Density-matrix conditions for a 2×5 ladder in the Hubbard model

The 10 sites have one orbital each, and the 13 bonds are 1–2–3–4–5, 6–7–8–9–10, 1–6, 2–7, 3–8, 4–9 and 5–10. The Hamiltonian is H = −t Σ hᵢⱼ + U Σ nᵢ↑nᵢ↓, where hᵢⱼ = Σσ (c†ᵢσ cⱼσ + h.c.) hops along a bond. Here t = 1 and U = 4, so energies are in units of t.

We bound E₀, the lowest energy of this finite lattice model with nine electrons and any spin, by minimizing ⟨H⟩ under conditions that every two-electron density matrix obeys. The dual solutions are verified in interval arithmetic.

Bounds are rounded outwards (lower ones down, upper ones up). Gaps, gains and their percentages come from the printed numbers.

The one-electron levels are ±2.732, ±2, ±1, ±0.732 and 0 (twice), so nine free electrons leave an open shell, with one in the two orbitals at 0. The best determinant found gives E₀ ≤ −6.218 and a Lanczos vector of spin 1/2 over 52,920 determinants gives E₀ ≤ −7.442, a correlation energy of 1.224.

Averaged over spin rotations and the four permutations of the sites that preserve H, the one- and two-electron density matrices have 719 distinct entries, which fix ⟨H⟩ and are tied by ⟨Σnᵢ⟩ = 9 and ⟨c†c(Σnᵢ − 9)⟩ = 0. Condition D asks for ⟨A†A⟩ ≥ 0 for every combination A of products cc, which gives blocks of 55 singlet and 45 triplet pairs. Alone, it lets all 36 electron pairs take the ground state of two electrons with the one-body terms divided by 8. That energy is at least −0.6228 for a singlet and −0.5916 for a triplet, so E₀ ≥ 36×(−0.6228) = −22.4208. This puts 7.77 electrons in one orbital.

Q does the same for c†c†, and G for c†c less a constant, with 100 charge and 100 spin operators. T1 and T2 ask for ⟨A†A + AA†⟩ ≥ 0 with A made of ccc or of c†cc, in which three-electron terms cancel; T2 has 1000 spin-½ and 450 spin-3/2 operators. Symmetry splits the blocks further.

conditions | largest block | seconds | E₀ ≥ | gap/correlation energy
DQ | 18 | 0.6 | −10.241 | 229%
DG | 26 | 1.4 | −8.502 | 87%
DQG | 26 | 1.3 | −8.373 | 76%
DQG + T1 | 83 | 5.0 | −8.014 | 47%
DQG + T2 terms within a bond | 26 | 1.8 | −8.373 | 76%
DQG + T2 terms on any two sites | 72 | 2.7 | −8.229 | 64%
DQG + T1 + T2 | 252 | 60 | −7.840 | 33%
DQG at Sᶻ = ½, without the spin average | 52 | 18 | −8.268 | 67%

The optima found violate the missing conditions by these lowest eigenvalues, for A with a unit vector of coefficients over distinct products of spin orbitals.

optimum | Q (singlet, triplet) | G (charge, spin) | T1 (spin ½, 3/2) | T2 (spin ½, 3/2)
D | −3.3, −3.3 | −8.0, −27 | −3.4, −3.4 | −27, −27
DQ | imposed | −0.49, −0.54 | −0.13, −0.074 | −0.60, −0.57
DG | −0.054, −0.0097 | imposed | −0.079, −0.045 | −0.12, −0.057
DQG | imposed | imposed | −0.075, −0.033 | −0.088, −0.052
DQG + T1 | imposed | imposed | imposed | −0.026, −0.027

A most violated T2 operator at the DQG optimum has 0.1%, 48.3% and 51.6% of its weight on one, two and three sites. Of the 0.533 that T1 and T2 gain together, T1 alone brings 67% and T2 within bonds 0%. Taking one block out of DQG lowers its unrounded bound by 0.367 for G's spin block, 0.351 for D's singlets, 0.126 for Q's singlets, 0.099 for G's charge block and 0.015 for D's triplets, and by under 0.001 for Q's triplets. Some of the uncertified optimal moments compare with the symmetry-averaged trial state's as follows.

moment | DQ | DQG | all five | trial state
⟨n₁⟩ | 0.900 | 0.905 | 0.908 | 0.905
⟨n₂⟩ | 0.893 | 0.892 | 0.888 | 0.891
⟨n₃⟩ | 0.914 | 0.906 | 0.907 | 0.910
⟨n₁↑n₁↓⟩ | 0.024 | 0.050 | 0.063 | 0.074
⟨n₂↑n₂↓⟩ | 0.024 | 0.056 | 0.071 | 0.082
⟨n₃↑n₃↓⟩ | 0.036 | 0.070 | 0.086 | 0.099
⟨h₁₂⟩ | 0.938 | 0.854 | 0.867 | 1.035
⟨h₁₆⟩ | 1.021 | 0.916 | 0.912 | 0.790
⟨h₂₃⟩ | 1.008 | 0.900 | 0.914 | 0.900
⟨h₂₇⟩ | 0.447 | 0.555 | 0.538 | 0.368
⟨h₃₈⟩ | 0.576 | 0.661 | 0.639 | 0.686
⟨S₁·S₂⟩ | −0.469 | −0.249 | −0.241 | −0.291
⟨S₁·S₆⟩ | −0.557 | −0.293 | −0.272 | −0.173
⟨S₂·S₃⟩ | −0.513 | −0.218 | −0.225 | −0.204
⟨S₂·S₇⟩ | −0.109 | −0.116 | −0.104 | −0.061
natural occupation 4 | 1.855 | 1.631 | 1.634 | 1.660
natural occupation 5 | 0.510 | 0.657 | 0.618 | 0.887
natural occupation 6 | 0.490 | 0.586 | 0.602 | 0.328

As the electron number N varies, the first three rungs give these lower bounds.

N | best determinant | trial spin | E₀ ≤ | DQ | DG | DQG | last gap/correlation energy
5 | −8.249 | 1/2 | −9.036 | −9.837 | −9.210 | −9.191 | 20%
6 | −8.264 | 0 | −9.240 | −10.492 | −9.613 | −9.575 | 34%
7 | −7.705 | 1/2 | −8.980 | −10.841 | −9.668 | −9.569 | 46%
8 | −7.242 | 0 | −8.541 | −10.876 | −9.331 | −9.207 | 51%
9 | −6.218 | 1/2 | −7.442 | −10.241 | −8.502 | −8.373 | 76%
10 | −5.562 | 0 | −6.408 | −8.938 | −7.017 | −6.958 | 65%
11 | −2.218 | 1/2 | −3.442 | −6.241 | −4.790 | −4.373 | 76%